Bosons with density-assisted hopping on the trellis lattice at filling 1

Each site of the infinite trellis lattice (the 3.3.3.4.4 tiling, of ladders joined by zigzag bonds) holds any number of bosons, n = b†b. A site has 2 leg bonds, 1 rung bond and 2 zigzag bonds.
H = −Σ_leg K_ij − Σ_rung K_ij − 2 Σ_zigzag K_ij + Σ u_i, with K_ij = b_i†b_j + 0.1b_i†(n_i + n_j)b_j + h.c. and u = 6n(n − 1).
Bound e, the lowest energy per site at mean density ⟨n⟩ = 1.

Bounds and percentage ranges are rounded outwards (lower ends down, upper ends up). Gaps and other percentages come from the printed numbers.

Anderson's bound writes H as a sum of overlapping cluster Hamiltonians h, each at least its lowest level. Single bonds need no chemical potential here. Each h conserves N = Σ n, so small N can be diagonalized (levels at or near the minimum are rounded down, to certified floors). For the tail of large N, h is bounded by a sum of one-site floors, since K_ij ≤ κ_i + κ_j with κ = 0.9n + 0.2n².
A leg bond has h = −K₁₂ + (1/7)(u₁ + u₂). On |1, 1⟩, |2, 0⟩ (symmetrized) it is [0, −2.2; −2.2, 12/7]. For N = 0…4 the lowest levels are 0, −1, −1.504, −1.351, −0.562. For whole n the floor is (23/35)n² − (123/70)n ≥ 2n − 75/14 on each end, so h ≥ 2N − 75/7, which is at least −0.7143 from N = 5 on.
A rung bond has the same h as a leg bond.
A zigzag bond has 2 times the h of a leg bond.
So e ≥ −1.504 + 1/2 × (−1.504) − 3.008 ≥ −5.264.

For the star of bonds around a site, let h be 0.56u + 0.03n at the centre, plus the mean of 0.12u + 0.35n − K over its 2 leg neighbours, plus 0.06u + 0.18n − 0.5K for its rung neighbour, plus the mean of 0.26u + 0.5n − 2K over its 2 zigzag neighbours. For N = 0…9 the lowest levels are 0, −1.532, −2.334, −2.841, −3.154, −3.309, −3.3129, −3.161, −2.852, −2.386, and none is below −1.766 from there to N = 14. For whole n the floor is 2.66n² − 6.48n ≥ n − 4.82 on the centre, 0.26n² − 0.635n ≥ n − 2.565 on each of 2 tips, 0.26n² − 0.63n ≥ n − 2.55 on one tip and 0.58n² − 1.43n ≥ n − 2.54 on each of 2 tips, so h ≥ N − 17.58, which is at least −2.58 from N = 15 on. The stars add up to H with u replaced by u + 1.06n, so e ≥ −1.06 − 3.3129 ≥ −4.373.

Trial states bound e from above. The best Gutzwiller product of one-site states that was found has probabilities P(0), P(1), … ≈ 0.237, 0.550, 0.191, 0.021, 0.001, <0.001, … with |⟨b⟩| = 0.94. From its unrounded amplitudes, on-site energy 3.1355 and hopping −7.1082 give e ≤ −3.972. Products of clusters of 2 sites, holding 1/2 of the zigzag bonds, give −4.005. Those of 3 sites, holding 1/3 of the leg bonds and 2/3 of the zigzag bonds, give −4.032. Those of 4 sites, holding 1/2 of the leg bonds and 3/4 of the zigzag bonds, give −4.048.

In the table, a cluster's bonds first have equal weights within a class, each with its share of its ends. Then each u, n and bond gets its own weight. The chemical potential is optimized for every entry. Sectors up to the listed N (lower for a row's smaller clusters) are certified one by one, on symmetric states, which hold the lowest level by Perron–Frobenius. A star's rim is the bonds among its tips. Gaps from the reweighted bounds to −4.048 are relative to T = 7.08, the size of the hopping energy in the cluster product.
clusters | sites | N ≤ | states in the largest sector | e ≥ (equal) | e ≥ (reweighted) | gap | seconds
bonds | 2, 2, 2 | 24 | 13 | −5.264 | −5.264 | 17% | 0.2
triangles + rung bonds | 3, 2 | 8 | 25 | −4.860 | −4.847 | 11% | 0.1
4-rings + zigzag bonds | 4, 2 | 10 | 76 | −4.994 | −4.962 | 13% | 0.1
two triangles on one bond + rung bonds | 4, 2 | 10 | 146 | −4.680 | −4.645 | 8.4% | 0.2
stars | 6 | 15 | 5016 | −4.382 | −4.373 | 4.6% | 1
stars with their rims | 6 | 15 | 7872 | −4.397 | −4.370 | 4.5% | 2

Once averaged over the lattice's symmetries, a state has the same ⟨n⟩, ⟨u⟩ and ⟨K⟩ throughout each class, and reweighting exploits that. The optimum of the equally weighted stars with their rims has these uncertified averages:
part | averages | its best share of the class's u or K
α: 1 site of degree 5 | ⟨n⟩ = 1.00, ⟨u⟩ = 2.83 | 0.51
β: 2 sites of degree 2 | ⟨n⟩ = 1.00, ⟨u⟩ = 2.62 | 0.15
γ: 1 site of degree 1 | ⟨n⟩ = 0.99, ⟨u⟩ = 2.40 | 0.06
δ: 2 sites of degree 3 | ⟨n⟩ = 1.00, ⟨u⟩ = 2.76 | 0.28
2 leg bonds α–β | ⟨K⟩ = 2.01 | 0.96
1 rung bond α–γ | ⟨K⟩ = 2.01 | 1.00
2 zigzag bonds α–δ | ⟨K⟩ = 2.04 | 0.87
2 zigzag bonds β–δ | ⟨K⟩ = 2.07 | 0.13
1 leg bond δ–δ | ⟨K⟩ = 2.02 | 0.04
After reweighting, ⟨u⟩ = 2.77 on sites, ⟨K⟩ = 2.02 on leg bonds, ⟨K⟩ = 2.03 on rung bonds and ⟨K⟩ = 2.05 on zigzag bonds. Leaving the weights of n, of u or of the bonds unoptimized gives −4.371, −4.396 or −4.391. With all weights free, also making equivalent sites agree on every P(n) up to n = 4 adds nothing visible. At the reweighted optimum (−4.370) the 6-site cluster has N = 6, and P(n) ≈ 0.216, 0.584, 0.186, 0.014, <0.001, … on a site of degree 5, against 0.231, 0.559, 0.190, 0.019, 0.001, <0.001, … in the cluster product. Thus −4.370 ≤ e ≤ −4.048, and the Gutzwiller bound is too high by 1.0% to 5.7% of T.

With the hopping scaled by s, using reweighted stars with their rims:
s | e ≥ | Gutzwiller e ≤ | its largest |⟨b⟩|
1/4 | −0.207 | 0.000 | 0
1/2 | −1.139 | −0.779 | 0.81
3/4 | −2.646 | −2.262 | 0.90
5/4 | −6.194 | −5.795 | 0.96
As e is concave in s, the true hopping energy at s = 1 is at least (−6.194 + 4.048)/0.25 = −8.584 and at most (−4.048 + 1.139)/0.5 = −5.818.